Quantum bond vibrations in a C₁₄H₁₀²⁺ skeleton with two five-membered rings and one eight-membered ring

In a Su–Schrieffer–Heeger model without Coulomb terms, 12 π electrons in all, each of spin ½, move on 14 carbon atoms, bonded along 1–2–3–4–5–6–7–8–9–10–11–1, 4–8, 6–14–13–12–7. The one-electron matrix h has −t on each of the 16 bonds, and each t is the coordinate of its own untruncated oscillator, with the potential (t − 1)²/κ and the quantum ω. In units of an unstrained bond's hopping, κ = 0.4 and ω = 0.05. Enclose the ground energy E, counted from the free oscillators' zero-point energy.

Bounds are rounded outwards (lower ones down, upper ones up), and both terms of a bond's energy are rounded so as to lower it. The tables' gaps come from the printed numbers.

At t = 1, det(x + h) = (x − 1)(x¹³ + x¹² − 15x¹¹ − 15x¹⁰ + 83x⁹ + 79x⁸ − 212x⁷ − 180x⁶ + 250x⁵ + 166x⁴ − 112x³ − 36x² + 9x + 1). The occupied Hückel levels are −2.472, −1.907, −1.546, −1.461, −1.000, −0.663, which before rounding give −18.099. A Lewis structure that doubles 1–11, 2–3, 4–5, 6–14, 7–8, 9–10, at t = 1.4, gives E ≤ −6·2.4 = −14.4.

At any geometry the electrons' energy is at least −tr|X| − 2μ, with X = h − μ, and tr|X| ≤ tr(A + XA⁻¹X)/2 for every matrix A > 0. That is quadratic in the t's, so H lies above a set of softened harmonic oscillators. For μ = 0 and a diagonal A, each atom adds −A/2. A bond gains −ct², with c the mean of 1/A on its two atoms, and its ground energy is −c/(1 − κc) + (ω/2)(√(1 − κc) − 1).
A = 1.9, as in McClelland's bound, gives E ≥ −14·0.95 − 16(0.6667 + 0.0028) = −24.012. Better, take A = 1.8 on the ten atoms with two bonds and 2.2 on the four atoms with three bonds:
seven bonds of type 2–2: c = 5/9, 1 − κc = 7/9, energy −0.7143 − 0.003
six bonds of type 2–3: c = 50/99, 1 − κc = 79/99, energy −0.633 − 0.0027
three bonds of type 3–3: c = 5/11, 1 − κc = 9/11, energy −0.5556 − 0.0024
So E ≥ −(10·1.8 + 4·2.2)/2 − 7·0.7173 − 6·0.6357 − 3·0.558 = −23.9093.

From above, relaxing the bonds to t = 1 + κp, with p the bond order, moves the levels to −2.99, −2.36, −1.91, −1.81, −1.25, −0.85, at an elastic cost of 2.121. From the unrounded levels, that determinant gives E ≤ −20.207, and mixing in states with one phonon and one electron–hole pair gives E ≤ −20.230 (40 ms). The unrounded levels' HOMO–LUMO gap goes from 0.408 to 0.587. The tables give upper minus lower bound relative to the upper bound's gain over Hückel, here 2.131. The choice A = |X|, with μ at the Fermi level, makes the inequality exact at one geometry. At the relaxed one its diagonal is 1.65, 1.63, 1.62, 1.89, 1.55, 1.87, 1.83, 1.88, 1.60, 1.65, 1.62, 1.53, 1.61, 1.53. The first two rows are worked above, and each later bound is a separate certificate with a full matrix A.
A | E ≥ | gap
a number | −24.012 | 177%
by number of bonds | −23.9093 | 173%
|X| with every t ≈ 1.23 | −20.392 | 7.6%
|X| at the relaxed geometry | −20.309 | 3.7%
optimized (40 ms) | −20.307 | 3.6%

At the relaxed geometry the comparison potential touches the true one and is convex, so for classical nuclei that geometry is the global minimum (to 10⁻⁶ in energy). The optimized A leaves frequencies of 0.56, 0.62, 0.68, 0.68, 0.70, 0.72, 0.73, 0.76, 0.77, 0.79, 0.81, 0.83, 0.86, 0.86, 0.88, 0.89 times ω. Against the determinant it loses 0.100, 2.2% of that in the potential's minimum and 97.8% in zero-point energy, while the phonon admixture gains 0.023. Uncertified:
bonds | Hückel p | relaxed t | mean t in the lower bound
1–2 | 0.63 | 1.25 | 1.25
1–11 | 0.61 | 1.25 | 1.25
2–3 | 0.58 | 1.23 | 1.23
3–4 | 0.62 | 1.25 | 1.25
4–5 | 0.45 | 1.17 | 1.17
4–8 | 0.43 | 1.17 | 1.17
5–6 | 0.68 | 1.29 | 1.28
6–7 | 0.44 | 1.16 | 1.16
6–14 | 0.43 | 1.16 | 1.16
7–8 | 0.53 | 1.21 | 1.21
7–12 | 0.58 | 1.25 | 1.24
8–9 | 0.52 | 1.21 | 1.21
9–10 | 0.66 | 1.27 | 1.26
10–11 | 0.59 | 1.23 | 1.23
12–13 | 0.56 | 1.21 | 1.21
13–14 | 0.72 | 1.31 | 1.30

one change | range of relaxed t | E ≥, relaxed A | E ≥, optimized A | E ≤ | gap
ω = 0.03 | as above | −20.269 | −20.268 | −20.221 | 2.2%
ω = 0.3 | as above | −20.813 | −20.749 | −20.321 | 19%
ω = 0.5 | as above | −21.217 | −21.067 | −20.378 | 30%
ω = 1 | as above | −22.225 | −21.781 | −20.485 | 54%
κ = 0.1 | 1.04 to 1.07 | −18.652 | −18.652 | −18.630 | 4.1%
κ = 0.2 | 1.08 to 1.15 | −19.204 | −19.203 | −19.163 | 3.8%
κ = 0.3 | 1.12 to 1.23 | −19.756 | −19.755 | −19.696 | 3.7%
κ = 1.2 | 1.37 to 2.03 | unstable | −24.798 | −24.555 | 3.8%
κ = 1.5 | 1.42 to 2.33 | unstable | −26.566 | −26.206 | 4.4%